CH₃⁸⁺ as an irregular planar cluster: a two-sided bound from Temple's inequality, with the next level bounded by Sturmians

An electron moves around these fixed nuclei, with positions (x, y, z) in bohr:
  1: charge 6 at (0, 0, 0)
  2: charge 1 at (0.28, −0.08, 0)
  3: charge 1 at (0.35, 0.13, 0)
  4: charge 1 at (0.13, 0.23, 0)
E is the ground-state energy. In atomic units, without the constant repulsion between the nuclei, H = −∇²/2 + V, where V is the sum over the nuclei of −(charge)/(distance from the nucleus). Write Δ for ∇².
A variational calculation with many Gaussians gives E ≈ −27.616 (computed). It guides the search, but the proof does not rely on it. The task is to bound E from both sides, without a basis set. Proved bounds are rounded outwards at each step, and the window comes from the printed bounds.

Let E₁ be the next level among states that are even in z, as the lowest one is. On these states (H − E)(H − E₁) ≥ 0, as no level lies between. For a trial state with mean ⟨H⟩ < E₁ and variance σ² = ⟨H²⟩ − ⟨H⟩², that gives
  ⟨H⟩ − σ²/(E₁ − ⟨H⟩) ≤ E ≤ ⟨H⟩ (Temple's inequality).
E₁ may be replaced by a proved lower bound that is still above ⟨H⟩, but not by a variational estimate, which is too high. So first bound E₁ from below.

Let T = (k² − ∇²)/2. By the Birman–Schwinger principle, H has as many levels below −k²/2 as −kT⁻¹V has eigenvalues above k. For one nucleus of charge Z, that operator's eigenvalues are Z/n, and its eigenfunctions are the Sturmians of shell n, which are hydrogen-like orbitals that all have the exponent k. Keep the shells n ≤ N on each nucleus, and raise its other eigenvalues to Z/(N + 1). In the inner product ⟨f|T|g⟩, that gives
  −kT⁻¹V ≤ C + F,
where the number C is the sum of Z/(N + 1) over the nuclei, and F is the sum of Z(1/n − 1/(N + 1)) times the projection on each shell that is kept. F has finite rank, so its eigenvalues are those of a small matrix of the Sturmians' overlaps. These are polynomials times exponentials, such as (1 + kR) exp(−kR) for two 1s Sturmians a distance R apart. If C plus F's second largest eigenvalue on these states is at most k, then E₁ ≥ −k²/2. Here are the smallest such k, rounded up, as shells are added:
  N | size of the matrix | C | k | F's two largest eigenvalues | −k²/2, rounded down
  1 | 4 | 4.500 | 5.11 | 3.534, 0.601 | −13.1
  2 | 16 | 3.000 | 4.77 | 5.007, 1.764 | −11.4
One more step, not shown, raises the bound by less than 5% of its distance from the computed E, so it is not kept. At k = 4.77, the condition was verified in interval arithmetic, which proves E₁ ≥ −11.4.

Terms that are alike share a coefficient, and are written as sums:
  Σ is over all the nuclei
  Σ_A is over nucleus 1
  Σ_C is over nucleus 3
  Σ_D is over nucleus 4
  Σ_K is over the pair (2, 3), 0.22 apart
  Σ_L is over the pair (1, 4), 0.26 apart
  Σ_M is over the pair (3, 4), 0.24 apart
  Σ_N is over the pair (1, 2), 0.29 apart
  Σ_O is over the pair (1, 3), 0.37 apart
  Σ_P is over the pair (2, 4), 0.34 apart
  Σ_T is over the triple (2, 3, 4)
Inside a sum, a, b and d are the electron's distances from the first, second and third nucleus. So |∇a| = 1 and Δa = 2/a, and c = ∇a·∇b is the cosine of the angle between the directions to the two nuclei. Also r² = x² + y² + z².

Now take ψ = P, with P a combination of Slater-like functions, so that Hψ = VP − ΔP/2. The variance is the mean square of Hψ/ψ − ⟨H⟩, the deviation of the local energy. The tables of regions show where that is large, but do not steer the search. Each round scans a fixed list of functions, with exponents and constants sized from the variational calculation, skipping any that are nearly combinations of those in use. Of the candidates that do not raise ⟨H⟩ too far, it keeps the one that gives the least σ². The others shown are sampled afterwards, favouring a low σ² or ⟨H⟩ but leaving out near-ties with the one kept. These rounds are only computed, and the last state is then treated rigorously.

Using the computed E, draw an exponent at random near 0.9√(−2E), and round it. Start with equal orbitals on all the nuclei, P = Σ(exp(−6.5a)).
Then ⟨H⟩ ≈ −22.1 and σ² ≈ 340. Temple's correction is about 340/11 ≈ 31.

Round 1. The variance comes from these regions:
  region | probability | share of σ² | mean deviation there
  within 0.1 of nucleus 1 | 4% | 13% | −32
  within 0.1 of nucleus 2 | 4% | 23% | 28
  within 0.1 of nucleus 3 | 4% | 25% | 30
  within 0.1 of nucleus 4 | 4% | 22% | 26
  in between | 67% | 16% | −3
  over 0.3 from every nucleus | 17% | 1% | −2.5
Some of the candidates have these Laplacians:
  f = Σ_K((a² − b²) exp(−20a)), Δf = Σ_K((−120a + 40b²/a + 400a² − 400b² + 80bc) exp(−20a)).
  f = Σ_A(exp(−6.5a)/(0.5 + a)), Δf = Σ_A((−13/(a(0.5 + a)) + 42.25/(0.5 + a) − 2/(a(0.5 + a)²) + 13/(0.5 + a)² + 2/(0.5 + a)³) exp(−6.5a)).
  f = Σ_N(exp(−5.2a − 1.3b)), Δf = Σ_N((−10.4/a − 2.6/b + 1.69(17 + 8c)) exp(−5.2a − 1.3b)).
  f = Σ_M(ab exp(−10a − 10b)), Δf = Σ_M((2a/b + 2b/a − 20a(2 + c) − 20b(2 + c) + 2c + 200ab(1 + c)) exp(−10a − 10b)).
  f = exp(−6.5√(0.05 + r²)), Δf = (42.25r²/(0.05 + r²) + 6.5r²/((0.05 + r²)√(0.05 + r²)) − 19.5/√(0.05 + r²)) exp(−6.5√(0.05 + r²)).
  f = Σ_L(exp(−6.5a)/(0.5 + b)), Δf = Σ_L((−13/(a(0.5 + b)) + 42.25/(0.5 + b) − 2/(b(0.5 + b)²) + 13c/(0.5 + b)² + 2/(0.5 + b)³) exp(−6.5a)).
With the coefficients that minimize σ² for each of the 90 candidates, the results include:
  function | its coefficient | ⟨H⟩ | σ²
  Σ_K((a² − b²) exp(−20a)) | 6.6 | −22.22 | 285
  Σ_A(exp(−6.5a)/(0.5 + a)) | 2.4 | −26.83 | 129
  Σ_N(exp(−5.2a − 1.3b)) | 53 | −27.21 | 27.2
  Σ_M(ab exp(−10a − 10b)) | 240 | −21.39 | 248
  exp(−6.5√(0.05 + r²)) | 8.5 | −25.51 | 195
  Σ_L(exp(−6.5a)/(0.5 + b)) | 13 | −27.31 | 32.5
Keep Σ_N(exp(−5.2a − 1.3b)). Rounded, P = Σ(exp(−6.5a)) + 50 Σ_N(exp(−5.2a − 1.3b)).
Then ⟨H⟩ ≈ −27.2 and σ² ≈ 27. Temple's correction is about 27/16 ≈ 1.7.

Round 2. The variance comes from these regions:
  region | probability | share of σ² | mean deviation there
  within 0.1 of nucleus 1 | 10% | 57% | −7
  within 0.1 of nucleus 2 | 2% | 11% | 10
  within 0.1 of nucleus 3 | 1% | under 0.5% | −3.5
  within 0.1 of nucleus 4 | 2% | 4% | −7
  in between | 67% | 25% | 0.5
  over 0.3 from every nucleus | 18% | 3% | 2.1
Some of the candidates have these Laplacians:
  f = Σ_N((a² − b²) exp(−10a)), Δf = Σ_N((−60a + 20b²/a + 100a² − 100b² + 40bc) exp(−10a)).
  f = Σ_A(a² exp(−20a)), Δf = Σ_A((6 − 120a + 400a²) exp(−20a)).
  f = Σ_A(a exp(−20a)), Δf = Σ_A((2/a − 80 + 400a) exp(−20a)).
  f = Σ_D(a² exp(−6.5a)), Δf = Σ_D((6 − 39a + 42.25a²) exp(−6.5a)).
  f = Σ_M((a² − b²) exp(−10a)), Δf = Σ_M((−60a + 20b²/a + 100a² − 100b² + 40bc) exp(−10a)).
With the coefficients that minimize σ² for each of the 89 candidates, the results include:
  function | its coefficient | ⟨H⟩ | σ²
  Σ_N((a² − b²) exp(−10a)) | −85 | −27.42 | 10.1
  Σ_A(a² exp(−20a)) | −700 | −27.17 | 21.5
  Σ_A(a exp(−20a)) | −33 | −27.18 | 23.2
  Σ_L(exp(−6.5a)/(0.5 + b)) | 19 | −27.58 | 4.26
  Σ_D(a² exp(−6.5a)) | −39 | −27.25 | 25.4
  Σ_M((a² − b²) exp(−10a)) | no gain (meaning under about 1%)
Keep Σ_L(exp(−6.5a)/(0.5 + b)). Rounded, P = Σ(exp(−6.5a)) + 30 Σ_N(exp(−5.2a − 1.3b)) + 19 Σ_L(exp(−6.5a)/(0.5 + b)).
Then ⟨H⟩ ≈ −27.58 and σ² ≈ 4.3. Temple's correction is about 4.3/16 ≈ 0.27.

Round 3. The variance comes from these regions:
  region | probability | share of σ² | mean deviation there
  within 0.1 of nucleus 1 | 13% | 27% | −0.1
  within 0.1 of nucleus 2 | 1% | 5% | 2.1
  within 0.1 of nucleus 3 | 1% | 6% | −6
  within 0.1 of nucleus 4 | 2% | 18% | 3
  in between | 68% | 41% | −0.2
  over 0.3 from every nucleus | 15% | 3% | 0.5
Some of the candidates have these Laplacians:
  f = Σ_L(exp(−3.25a − 3.25b)/(a + b)), Δf = Σ_L((−6.5/(a(a + b)) − 6.5/(b(a + b)) + 21.125(1 + c)/(a + b) − 2/(a(a + b)²) − 2/(b(a + b)²) + 13(1 + c)/(a + b)² + 4(1 + c)/(a + b)³) exp(−3.25a − 3.25b)).
  f = Σ_L(exp(−10a − 10b)), Δf = Σ_L((−20/a − 20/b + 200 + 200c) exp(−10a − 10b)).
  f = Σ_C(exp(−6.5a)/(0.2 + a)), Δf = Σ_C((−13/(a(0.2 + a)) + 42.25/(0.2 + a) − 2/(a(0.2 + a)²) + 13/(0.2 + a)² + 2/(0.2 + a)³) exp(−6.5a)).
  f = Σ_K(exp(−6.5a − 3.25b)), Δf = Σ_K((−13/a − 6.5/b + 10.5625(5 + 4c)) exp(−6.5a − 3.25b)).
With the coefficients that minimize σ² for each of the 88 candidates, the results include:
  function | its coefficient | ⟨H⟩ | σ²
  Σ_L(exp(−3.25a − 3.25b)/(a + b)) | −0.96 | −27.599 | 1.84
  Σ_L(exp(−10a − 10b)) | −16 | −27.602 | 1.70
  Σ_C(exp(−6.5a)/(0.2 + a)) | 0.16 | −27.578 | 4.02
  Σ_K(exp(−6.5a − 3.25b)) | no gain
Keep Σ_L(exp(−10a − 10b)). Rounded, P = Σ(exp(−6.5a)) + 15 Σ_N(exp(−5.2a − 1.3b)) + 17 Σ_L(exp(−6.5a)/(0.5 + b)) − 16 Σ_L(exp(−10a − 10b)).
Then ⟨H⟩ ≈ −27.60 and σ² ≈ 1.7. Temple's correction is about 1.7/16 ≈ 0.11.

Round 4. The variance comes from these regions:
  region | probability | share of σ² | mean deviation there
  within 0.1 of nucleus 1 | 13% | 24% | 0.5
  within 0.1 of nucleus 2 | 2% | 11% | 1.2
  within 0.1 of nucleus 3 | 1% | 6% | −2.6
  within 0.1 of nucleus 4 | 2% | 7% | 0.4
  in between | 68% | 48% | −0.1
  over 0.3 from every nucleus | 14% | 4% | within ±0.05
Some of the candidates have these Laplacians:
  f = Σ_D(a² exp(−20a)), Δf = Σ_D((6 − 120a + 400a²) exp(−20a)).
  f = Σ_N((b² − a²) exp(−20b)), Δf = Σ_N((40a²/b − 120b − 400a² + 80ac + 400b²) exp(−20b)).
  f = Σ_O((a² − b²) exp(−20a)), Δf = Σ_O((−120a + 40b²/a + 400a² − 400b² + 80bc) exp(−20a)).
  f = Σ_O((a² − b²) exp(−10a)), Δf = Σ_O((−60a + 20b²/a + 100a² − 100b² + 40bc) exp(−10a)).
  f = Σ_K(b exp(−6.5a)), Δf = Σ_K((2/b − 13b/a + 42.25b − 13c) exp(−6.5a)).
With the coefficients that minimize σ² for each of the 87 candidates, the results include:
  function | its coefficient | ⟨H⟩ | σ²
  Σ_D(a² exp(−20a)) | −32 | −27.602 | 1.68
  Σ_N((b² − a²) exp(−20b)) | 2.4 | −27.604 | 1.49
  Σ_O((a² − b²) exp(−20a)) | −3.3 | −27.603 | 1.37
  Σ_O((a² − b²) exp(−10a)) | −9.9 | −27.601 | 1.14
  Σ_K(b exp(−6.5a)) | −2.0 | −27.605 | 1.44
Keep Σ_O((a² − b²) exp(−10a)). Rounded, P = Σ(exp(−6.5a)) + 20 Σ_N(exp(−5.2a − 1.3b)) + 15 Σ_L(exp(−6.5a)/(0.5 + b)) − 13 Σ_L(exp(−10a − 10b)) − 10 Σ_O((a² − b²) exp(−10a)).
Then ⟨H⟩ ≈ −27.600 and σ² ≈ 1.2. Temple's correction is about 1.2/16 ≈ 0.075.

Round 5. The variance comes from these regions:
  region | probability | share of σ² | mean deviation there
  within 0.1 of nucleus 1 | 13% | 6% | 0.5
  within 0.1 of nucleus 2 | 1% | 28% | 2.4
  within 0.1 of nucleus 3 | 1% | 9% | −3.1
  within 0.1 of nucleus 4 | 2% | 7% | −0.8
  in between | 68% | 41% | −0.2
  over 0.3 from every nucleus | 15% | 9% | 0.3
Some of the candidates have these Laplacians:
  f = Σ_L(exp(−6.5b)/(0.5 + a)), Δf = Σ_L((−13/(b(0.5 + a)) + 42.25/(0.5 + a) − 2/(a(0.5 + a)²) + 13c/(0.5 + a)² + 2/(0.5 + a)³) exp(−6.5b)).
  f = Σ_P(exp(−3.25a − 6.5b)), Δf = Σ_P((−6.5/a − 13/b + 10.5625(5 + 4c)) exp(−3.25a − 6.5b)).
  f = Σ_P((a − b)² exp(−3.25a − 3.25b)), Δf = Σ_P((4(a − b)/a − 6.5(a − b)²/a − 4(a − b)/b − 6.5(a − b)²/b + 4(1 − c) + 21.125(1 + c)(a − b)²) exp(−3.25a − 3.25b)).
  f = Σ_K((a − b)² exp(−3.25a − 3.25b)), Δf = Σ_K((4(a − b)/a − 6.5(a − b)²/a − 4(a − b)/b − 6.5(a − b)²/b + 4(1 − c) + 21.125(1 + c)(a − b)²) exp(−3.25a − 3.25b)).
  f = Σ_M(exp(−6.5b)/(0.2 + a)), Δf = Σ_M((−13/(b(0.2 + a)) + 42.25/(0.2 + a) − 2/(a(0.2 + a)²) + 13c/(0.2 + a)² + 2/(0.2 + a)³) exp(−6.5b)).
With the coefficients that minimize σ² for each of the 86 candidates, the results include:
  function | its coefficient | ⟨H⟩ | σ²
  Σ_L(exp(−6.5b)/(0.5 + a)) | 0.32 | −27.601 | 1.08
  Σ_P(exp(−3.25a − 6.5b)) | 1.9 | −27.603 | 1.00
  Σ_P((a − b)² exp(−3.25a − 3.25b)) | −9.4 | −27.605 | 0.732
  Σ_K((a − b)² exp(−3.25a − 3.25b)) | −10 | −27.606 | 0.757
  Σ_T(exp(−2.2a − 2.2b − 2.2d)) | 19 | −27.608 | 0.452
  Σ_M(exp(−6.5b)/(0.2 + a)) | 0.34 | −27.602 | 0.970
Keep Σ_T(exp(−2.2a − 2.2b − 2.2d)). Rounded, P = Σ(exp(−6.5a)) + 80 Σ_N(exp(−5.2a − 1.3b)) + 65 Σ_L(exp(−6.5a)/(0.5 + b)) − 45 Σ_L(exp(−10a − 10b)) − 56 Σ_O((a² − b²) exp(−10a)) + 20 Σ_T(exp(−2.2a − 2.2b − 2.2d)).
Then ⟨H⟩ ≈ −27.608 and σ² ≈ 0.46. Temple's correction is about 0.46/16 ≈ 0.029.
One more round still finds a gain, but only five rounds were planned, so stop here.

For the last state kept, integration with interval arithmetic on boxes, with separate bounds at the nuclei and far away, gives −27.6102 ≤ ⟨H⟩ ≤ −27.6054 and σ² ≤ 0.466. Temple's correction is at most 0.466/16.2 ≤ 0.0288, which proves −27.6390 ≤ E ≤ −27.6054, a window of 0.034.